He⁺ in a slit ball: Temple and Lehmann bounds

In atomic units, H = −½∇² − 2/r acts in the 3D continuum region r < 1.5, 0 < φ < 2π, with ψ = 0 at r = 1.5 and ψ = 0 on the flat part of the boundary. The wave function is regular at r = 0. Enclose E, the lowest level with the angular factor (sin θ)^(1/2) sin(φ/2). Levels are counted within that sector.

Bounds, including intermediate ones, are rounded outwards (lower ones down, upper ones up). Gaps and percentages come from the printed numbers.

If E < ρ ≤ E₂, the second level, then (H − E)(H − ρ) ≥ 0. That gives Temple's E ≥ ⟨H⟩ − variance/(ρ − ⟨H⟩) whenever ⟨H⟩ < ρ. Removing the wall at r = 1.5 lowers every level, to the Coulomb level n = 1/2 + 2 = 5/2, so E₂ ≥ −2²/(2·2.5²) = −0.3200. A share 0.29 of the kinetic energy holds −2/r above its level n = 3/2, −(8/9)/0.29. The other 0.71 sees the empty cavity, whose second level exceeds 10.93, so E₂ ≥ 0.71·10.93 − (8/9)/0.29 ≥ 4.695. The tangent 2/r ≤ (3/8)/r² + 8/3 turns the empty cavity's Bessel order 1 into 1/2. That function's second positive zero exceeds 6.283, so E₂ ≥ 6.283²/4.5 − 8/3 ≥ 6.105. Rounding down, take ρ = 6.1.

The angular factor is an eigenfunction of the angular Laplacian with eigenvalue −3/4. Put r = 1.5x and write the radial function as r^(1/2) f(x). On 0 < x < 1,
  Hf = [−2x f″ − 6f′ − 12f]/(9x).
The measure is x³ dx, and f needs f(1) = 0. The first three basis functions are
  f₁ = 1 − x,  Hf₁ = −(2/3)/x + 4/3
  f₂ = x − x²,  Hf₂ = −(2/3)/x + 4/9 + (4/3)x
  f₃ = x² − x³,  Hf₃ = −16/9 + 2x + (4/3)x²
i, j | ⟨fᵢ, fⱼ⟩ | ⟨fᵢ, Hfⱼ⟩ | ⟨Hfᵢ, Hfⱼ⟩
1, 1 | 1/60 | 1/90 | 2/27
1, 2 | 1/105 | 1/90 | 44/405
2, 2 | 1/168 | 5/378 | 22/135
1, 3 | 1/168 | 1/105 | 49/405
2, 3 | 1/252 | 23/1890 | 59/315
3, 3 | 1/360 | 1/84 | 8/35

Alone, f₁ has ⟨H⟩ = 2/3 ≈ 0.6667 and variance 4.000. Subtracting 4.000/5.433 ≈ 0.7362 gives E ≥ −0.070.
The 2×2 secular equation 81ε² − 714ε + 224 = 0 has roots 0.32577 and 8.4891 (rounded up), so E ≤ 0.32577. Lehmann's vector, which maximizes the Temple bound, is near
  f = 5f₁ − 3f₂ = 5 − 8x + 3x²,
  Hf = −(4/3)/x + 16/3 − 4x,
with ⟨H⟩ = 32/93 ≈ 0.34409 and variance 0.2028. Subtracting 0.2028/5.756 ≈ 0.03523 gives E ≥ 0.3088.
The 3×3 secular equation 27ε³ − 828ε² + 4872ε − 1472 = 0 has roots 0.31928, 7.4610 and 22.887 (rounded up), so E ≤ 0.31928. Lehmann's vector is near
  f = 51f₁ − 50f₂ + 14f₃ = 51 − 101x + 64x² − 14x³,
  Hf = −(2/3)/x + 188/9 − (116/3)x + (56/3)x²,
with ⟨H⟩ = 5290/16567 ≈ 0.31930947 and variance 5.7461e-4. Subtracting 5.7461e-4/5.7807 ≈ 0.00009940 gives E ≥ 0.3192100.

More polynomials close the gap, which is given relative to Δ = E₂ − E ≈ 7.01:
functions | Ritz upper | Temple with Ritz's vector | Lehmann lower | gap/Δ | seconds
1 | 0.67 | −0.07 | −0.07 | 0.11 | 0.001
2 | 0.326 | 0.289 | 0.309 | 0.0024 | 0.002
3 | 0.319279 | 0.319142 | 0.319213 | 9.4e-6 | 0.003
4 | 0.31926869 | 0.31926811 | 0.31926837 | 4.6e-8 | 0.003

The lower bound that each floor gives, with three functions (the last is min Hψ/ψ for a polynomial with one node):
floor | ρ | Lehmann
free atom | −0.32 | no bound
shared kinetic energy | 4.695 | 0.3191783
inverse-square tangent | 6.105 | 0.3192135
local energy | 7.33 | 0.3192513
At ρ = 6.1, raising the lower bound from 0.319213 to 0.31926837 closes 84% of the 3-function gap.

The sector's lowest level of H + g/r is concave in g, with slope ⟨1/r⟩. Local-energy bounds put it above 0.4782 at g = 0.1, above 0.1587 at g = −0.1 and below 0.3193 at g = 0. The two chords give 1.589 ≤ ⟨1/r⟩ ≤ 1.606.